The transverse-field Ising model on an 8-site fragment of the triangular lattice, at Γ = 4

With Pauli matrices on 8 sites, H = C − Γ Σ Xᵢ and C = Σ J ZᵢZⱼ over 9 bonds:
J = 2 on 1–2
J = 1 on 1–3, 3–5, 4–5
J = −1 on 2–3, 5–6, 6–7, 6–8, 7–8
Bound the lowest energy E₀.

Bounds are rounded outwards (lower ones down, upper ones up), and the values g(b) are rounded down before they are summed. Errors come from the printed bounds.

C is least, −10, in 2 configurations, such as {2,3,4} down. So −10 − 8×4 = −42 ≤ E₀ ≤ −32, the energy with every X = 1. Give each site half of its bonds' energy, of size at most ½Σ|J|. Xᵢ anticommutes with that, so E₀ ≥ −√(4² + 0.5²) − 2×√(4² + 1²) − 5×√(4² + 1.5²) ≥ −33.638.

No off-diagonal element is positive, so E₀ ≥ min Hψ/ψ over configurations, for any ψ > 0 (Barta). Take ψ = r^(C/2) with r = 0.879. If flipping site i raises C by 2bᵢ, then Hψ/ψ = Σ g(bᵢ) with g(b) = −b/2 − 4×0.879ᵇ, which is at least −4.217 at b = 3, −4.091 at 2, −4.016 at 1, −4 at 0, −4.051 at −1, −4.178 at −2, −4.39 at −3. The worst configuration at each value of C:
C | configurations | down spins of the worst | Hψ/ψ
−10 | 2 | {2,3,4} | 5g(3) + 2g(2) + g(1) ≥ −33.283
−8 | 6 | {2,3} | 4g(3) + 2g(2) + g(1) + g(−1) ≥ −33.117
−6 | 14 | {2,3,4,7} | 4g(3) + 2g(1) + g(0) + g(−2) ≥ −33.078
−4 | 30 | {3,4} | 2g(3) + 2g(2) + 2g(1) + g(−1) + g(−3) ≥ −33.089
−2 | 42 | {2,3,6} | 3g(3) + 2g(0) + 2g(−1) + g(−3) ≥ −33.143
0 | 50 | {1,6} | 2g(3) + g(1) + 2g(0) + g(−1) + 2g(−3) ≥ −33.281
2 | 58 | {3,4,5} | 2g(2) + g(1) + 3g(−1) + 2g(−3) ≥ −33.131
4 | 42 | {2,6} | 2g(1) + 2g(0) + g(−1) + 3g(−3) ≥ −33.253
6 | 12 | {6} | 2g(0) + 3g(−1) + 3g(−3) ≥ −33.323
So Barta's bound is E₀ ≥ −33.323.

The eigenvector certifies −32.82194 ≤ E₀ ≤ −32.82193. It has mean X ≈ 0.97, and weight ≈ 0.028 on the 2 minima of C. Optimized Barta and Rayleigh bounds, with sizes counted after symmetry, and errors from that upper end relative to the 0.82193 that it gains below −32:
  log ψ ∝ C (1 parameter): −33.299 (58%) and −32.8184 (0.43%)
  a weight per bond (8 parameters): −33.147 (40%) and −32.8196 (0.28%)
  + ZᵢZⱼ at distance 2 (14 parameters): −32.883 (7.4%) and −32.82187 (<0.01%)
  + all ZᵢZⱼ (22 parameters): −32.846 (2.9%) and −32.82192 (<0.01%)
  + any function of each bᵢ (25 parameters): −32.8263 (0.53%) and −32.82193 (<0.01%)
Minimizing ⟨H⟩ subject only to ⟨O†O⟩ ≥ 0 needs no enumeration. It gives −32.834 (1.5%; 73 moments) with O spanned by 1 and single Paulis, −32.834 (1.5%; 133 moments) with bond ZZ too and −32.82195 (<0.01%; 634 moments, 0.1 s) with all bond strings.

The two simple lower bounds at other fields, each retuned:
Γ | anticommutation ≥ | r | Barta ≥ | E₀ ≤
0.25 | −10.23 | 0.39 | −10.25 | −10.11
1 | −12.97 | 0.633 | −12.71 | −11.88
3 | −26.14 | 0.8423 | −25.75 | −25.12
10 | −80.68 | 0.9505 | −80.52 | −80.31